Lower bounds from smaller clusters, for charges (−1, −1, +4, −1, −1) of masses (1.5, 1.5, 1, 1, 1) in a plane

Five point charges move in a continuous plane, with H = Σ pᵢ²/2mᵢ + Σᵢ<ⱼ qᵢqⱼ/rᵢⱼ and ħ = 1. Particles 1 to 5 have charges −1, −1, +4, −1, −1 and masses 1.5, 1.5, 1, 1, 1. E is the bottom of the spectrum, at zero total momentum, with identical particles symmetric in space. Labels such as 13 name groups of particles. Bound E by splitting H.

Bounds are rounded outwards (lower ones down, upper ones up), with each ν in the sums over pairs rounded down. Gaps, and percentages of them, come from the printed numbers.

If H is split into pieces, E is at least the sum of their ground energies. An attraction −g/r with kinetic energy νk²/2, where the momentum k is conjugate to the separation, has the ground energy −2g²/ν. An isolated pair has ν = 1/mᵢ + 1/mⱼ:
attracting pairs | g | ν | energy alone
13, 23 | 4 | 5/3 | −19.2
34, 35 | 4 | 2 | −16

Drop the repulsions (12, 14, 15, 24, 25, 45) and divide each particle's kinetic energy equally among its attractions. Rounded down, the pairs get ν₁₃ = ν₂₃ = 11/12; ν₃₄ = ν₃₅ = 1.25, so E ≥ −2[2 × 16/(11/12) + 2 × 16/1.25] ≥ −121.02. Better, particle 3 gives 0.42 to 13, 0.42 to 23, 0.08 to 34 and 0.08 to 35. Then ν₁₃ = ν₂₃ = 1.086; ν₃₄ = ν₃₅ = 1.08, and E ≥ −2[2 × 16/1.086 + 2 × 16/1.08] ≥ −118.20.

At zero total momentum p₁ can be eliminated, and any combination Σcₙpₙ with cⱼ − cᵢ = 1 (and c₁ = 0) is conjugate to the separation of i and j. A semidefinite program picks
k₁₃ = 0.695p₂ + p₃ + 0.689p₄ + 0.689p₅, ν₁₃ = 1.38
k₂₃ = −0.695p₂ + 0.305p₃ − 0.006p₄ − 0.006p₅, ν₂₃ = 1.38
k₃₄ = −0.218p₃ + 0.782p₄ + 0.004p₅, ν₃₄ = 1.65
k₃₅ = −0.218p₃ + 0.004p₄ + 0.782p₅, ν₃₅ = 1.65
To three decimals, Σνk² is 1.333p₂² + 1.665p₃² + 1.664p₄² + 1.664p₅² + 1.333p₂·p₃ + 1.333p₂·p₄ + 1.333p₂·p₅ + 1.331p₃·p₄ + 1.331p₃·p₅ + 1.331p₄·p₅, and twice the kinetic energy is 1.333p₂² + 1.667p₃² + 1.667p₄² + 1.667p₅² + 1.333p₂·p₃ + 1.333p₂·p₄ + 1.333p₂·p₅ + 1.333p₃·p₄ + 1.333p₃·p₅ + 1.333p₄·p₅. Unrounded, the latter minus the former is positive semidefinite. So E ≥ −2[2 × 16/1.38 + 2 × 16/1.65] ≥ −85.17.

A triple can also keep part of a repulsion. Each takes a positive part of the kinetic form, which fixes its three ν (rounded here, with their shares of the isolated values; the rest of each is spent in triples that lack that pair). Its energy is at least inf (hφ)/φ for its Hamiltonian h and any φ > 0 (Barta). Here log φ is a polynomial of 255 terms in compactified distances, and Bernstein expansions verify the infimum. With optimized shares:
123: potential −1.56/r₁₃ − 1.56/r₂₃ + 1/r₁₂, with ν₁₃ = 0.6151 (37%), ν₂₃ = 0.6151 (37%), ν₁₂ = 0.3122 (23%). Its pair 13 alone would have −7.913, and the triple is above −11.409.
134 (and likewise 135, 234, 235): potential −1.22/r₁₃ − 1.4/r₃₄ + 1/r₁₄, with ν₁₃ = 0.4753 (29%), ν₃₄ = 0.6460 (32%), ν₁₄ = 0.3370 (20%). Its pair 13 alone would have −6.263, and the triple is above −8.180.
345: potential −1.2/r₃₄ − 1.2/r₃₅ + 1/r₄₅, with ν₃₄ = 0.5595 (28%), ν₃₅ = 0.5595 (28%), ν₄₅ = 0.3894 (19%). Its pair 34 alone would have −5.147, and the triple is above −6.468.
So E ≥ −11.409 − 4 × 8.180 − 6.468 ≥ −50.60.

From above, 300 correlated Gaussians give E ≤ −47.37, in ball arithmetic. Relative to that energy:
pieces | E ≥ | gap | seconds
pairs, equal shares | −121.02 | 155% | –
pairs, tuned shares | −118.20 | 150% | –
pairs, mixed momenta | −85.17 | 80% | 0.03
triples | −50.60 | 6.8% | 200
Thus −50.60 ≤ E ≤ −47.37, from the row for triples. Triples close 91% of the gap that pairs leave.

The rest is uncertified. The triples' own trial energies add up to −50.15, so up to about 14% of their gap comes from bounding them, and the rest from the splitting. With the repulsions dropped, the best triples would give about −83.5. In the Gaussian state the repulsion is 5.36 (12), 17.4 (14, 15, 24, 25) and 3.63 (45), or 70% of the pairs' gap of 37.80. Each triple's mean in that state exceeds its bound. The last column is the loss, relative to |E|, of the best splitting without that triple and its copies.
triple | mean | excess, over all copies | loss without it
123 | −10.829 | 0.580 | 12%
134 (×4) | −7.639 | 2.164 | 43%
345 | −5.993 | 0.475 | 7.8%

The relaxations' optimal ⟨1/r⟩, beside the Gaussian state's:
pairs | coupling | pairs' optimum | triples' optimum | Gaussians
12 | +1 | dropped | 4.8 | 5.36
13, 23 | −4 | 11.6 | 8.8 | 8.72
14, 15, 24, 25 | +1 | dropped | 3.8 | 4.34
34, 35 | −4 | 9.70 | 6.6 | 6.42
45 | +1 | dropped | 3.1 | 3.63